A particle in a polyiamond of 40 triangles

·· ·· ▲A ▼B ▲C ·· ▲D ·· ▲E ··
▼F ▲G ▼H ▲I ▼J ▲K ▼L ▲M ▼N ▲O
▲P ▼Q ▲R ▼S ▲T ▼U ▲V ▼W ▲X ▼Y
▼Z ▲a ▼b ▲c ▼d ▲e ▼f ▲g ▼h ··
·· ▼i ·· ▼j ▲k ▼l ▲m ▼n ·· ··

These equilateral triangles of side 1 are joined along their common edges. Bound the lowest eigenvalue λ₁ of the continuum −∇² with hard walls. Then enclose the next levels.

Bounds are rounded outwards (lower ones down, upper ones up), and the tabulated levels μ are rounded down. Gaps and ratios come from the printed bounds.

The area is 10√3, so Faber–Krahn gives λ₁ ≥ 1.048. Along the three lattice directions, chord lengths ℓ are at most (5, 5, 5) in V, e and f; (5, 5, 4) in H, I, J, K, S, T, U, d and g; (5, 4, 4) in G, Q, R, b and c. Each chord costs at least π²/ℓ², |∇ψ|² is 2/3 of the three squared derivatives' sum, and no triangle, listed or not, has a smaller Σ1/ℓ² than the first, so λ₁ ≥ (2π²/3)(1/25 + 1/25 + 1/25) ≥ 0.7895.

Crouzeix–Raviart functions are linear on each triangle and match only at edge midpoints. Their lowest level μ obeys μu = 16u − 4s, where s sums u over the other edges of an edge's two triangles. By Collatz–Wielandt, the largest s/u for any positive u on the 50 inner edges bounds μ from below:

edge | u | s | s/u ≤
AB | 13 | 31 + 15 = 46 | 3.539
AH | 31 | 13 + 42 + 60 = 115 | 3.710
BC | 15 | 13 + 41 = 54 | 3.600
CJ | 41 | 15 + 68 + 70 = 153 | 3.732
DL | 31 | 64 + 51 = 115 | 3.710
EN | 15 | 38 + 18 = 56 | 3.734
FG | 23 | 42 + 42 = 84 | 3.653
GH | 42 | 31 + 23 + 42 + 60 = 156 | 3.715
GQ | 42 | 23 + 42 + 31 + 59 = 155 | 3.691
HI | 60 | 31 + 42 + 68 + 82 = 223 | 3.717
IJ | 68 | 41 + 60 + 82 + 70 = 253 | 3.721
IS | 82 | 60 + 68 + 81 + 95 = 304 | 3.708
JK | 70 | 41 + 68 + 64 + 87 = 260 | 3.715
KL | 64 | 31 + 70 + 87 + 51 = 239 | 3.735
KU | 87 | 70 + 64 + 98 + 91 = 323 | 3.713
LM | 51 | 31 + 64 + 38 + 57 = 190 | 3.726
MN | 38 | 15 + 51 + 57 + 18 = 141 | 3.711
MW | 57 | 51 + 38 + 74 + 49 = 212 | 3.720
NO | 18 | 15 + 38 + 12 = 65 | 3.612
OY | 12 | 18 + 24 = 42 | 3.500
PQ | 31 | 42 + 14 + 59 = 115 | 3.710
PZ | 14 | 31 + 21 = 52 | 3.715
QR | 59 | 42 + 31 + 81 + 66 = 220 | 3.729
RS | 81 | 82 + 59 + 66 + 95 = 302 | 3.729
Rb | 66 | 59 + 81 + 45 + 61 = 246 | 3.728
ST | 95 | 82 + 81 + 98 + 93 = 354 | 3.727
TU | 98 | 87 + 95 + 93 + 91 = 366 | 3.735
Td | 93 | 95 + 98 + 74 + 79 = 346 | 3.721
UV | 91 | 87 + 98 + 74 + 79 = 338 | 3.715
VW | 74 | 57 + 91 + 79 + 49 = 276 | 3.730
Vf | 79 | 91 + 74 + 73 + 57 = 295 | 3.735
WX | 49 | 57 + 74 + 24 + 28 = 183 | 3.735
XY | 24 | 12 + 49 + 28 = 89 | 3.709
Xh | 28 | 49 + 24 + 31 = 104 | 3.715
Za | 21 | 14 + 45 + 18 = 77 | 3.667
ab | 45 | 66 + 21 + 18 + 61 = 166 | 3.689
ai | 18 | 21 + 45 = 66 | 3.667
bc | 61 | 66 + 45 + 74 + 42 = 227 | 3.722
cd | 74 | 93 + 61 + 42 + 79 = 275 | 3.717
cj | 42 | 61 + 74 + 19 = 154 | 3.667
de | 79 | 93 + 74 + 73 + 55 = 295 | 3.735
ef | 73 | 79 + 79 + 55 + 57 = 270 | 3.699
el | 55 | 79 + 73 + 27 + 26 = 205 | 3.728
fg | 57 | 79 + 73 + 31 + 28 = 211 | 3.702
gh | 31 | 28 + 57 + 28 = 113 | 3.646
gn | 28 | 57 + 31 + 15 = 103 | 3.679
jk | 19 | 42 + 27 = 69 | 3.632
kl | 27 | 55 + 19 + 26 = 100 | 3.704
lm | 26 | 55 + 27 + 15 = 97 | 3.731
mn | 15 | 28 + 26 = 54 | 3.600

So μ ≥ 16 − 4×183/49 = 52/49, from TU and WX. Liu's bound 1/λ₁ ≤ 1/μ + (0.1893h)² allows for what such functions miss on triangles of side h. With h = 1 it gives λ₁ ≥ 1.022. From above, take a continuous piecewise linear ψ with these values on the lattice with h = 1/2, where dots lie on the wall:

             ·   ·   ·       ·       ·
           ·   3   3   ·   ·   ·   ·   ·
 ·   ·   ·   5   7   6   ·   3   ·   1   ·
   ·   2   7  11  12  11  10   8   5   3   ·
     ·   7  12  16  17  16  14  11   7   3   ·
   ·   5  11  16  19  20  19  15  10   5   ·
 ·   3   7  12  17  19  20  17  12   6   ·
   ·   3   6  10  15  17  16  12   7   ·
     ·   2   ·   7  11  12  10   6   ·
       ·   ·   ·   4   6   6   4   ·
         ·       ·   ·   ·   ·   ·

With Σψ² = 7405 and Σψψ′ = 20387 over neighbouring pairs, λ₁ ≤ 32(22215 − 20387)/(22215 + 20387) ≤ 1.374. On finer meshes, the same two methods give:

h | edges | μ | lower | upper | gap/upper | time
1/2 | 220 | 1.2184 | 1.205 | 1.364 | 12% | 10 ms
1/4 | 920 | 1.255 | 1.251 | 1.312 | 4.6% | 20 ms
1/8 | 3760 | 1.270 | 1.269 | 1.293 | 1.9% | 50 ms
1/16 | 15200 | 1.27634 | 1.2761 | 1.2856 | 0.74% | 1.0 s (also bounding λ₂ to λ₉)

The finest mesh also proves λ₂ ≥ ρ = 2.69. For a normalized trial state u of energy Λ < ρ and a field σ with div σ = −Λu, let η² = ∫|σ − ∇u|². Lehmann–Goerisch gives 1/λ₁ ≤ 1/Λ + ρη²/(Λ²(ρ − Λ)).

degree | triangles | η² | lower | upper Λ | gap/upper | time
2 | 160 | 0.018 | 1.259 | 1.2934 | 2.7% | 10 ms
4 | 160 | 0.0046 | 1.2749 | 1.2837 | 0.69% | 20 ms
2 | 276, graded | 0.0024 | 1.2783 | 1.2829 | 0.36% | 10 ms
4 | 392, graded | 2.2×10⁻⁵ | 1.280800 | 1.280842 | 0.0033% | 40 ms

With λ₆ ≥ 6.7 and five trial states of degree 4, the matrix form of the same bound gives:

level | Liu, h = 1/16 | lower | upper | upper over λ₁'s
2 | 2.690 | 2.69621 | 2.69629 | 2.11
3 | 3.543 | 3.55744 | 3.55771 | 2.78
4 | 4.769 | 4.78404 | 4.78444 | 3.74
5 | 5.431 | 5.44440 | 5.44474 | 4.25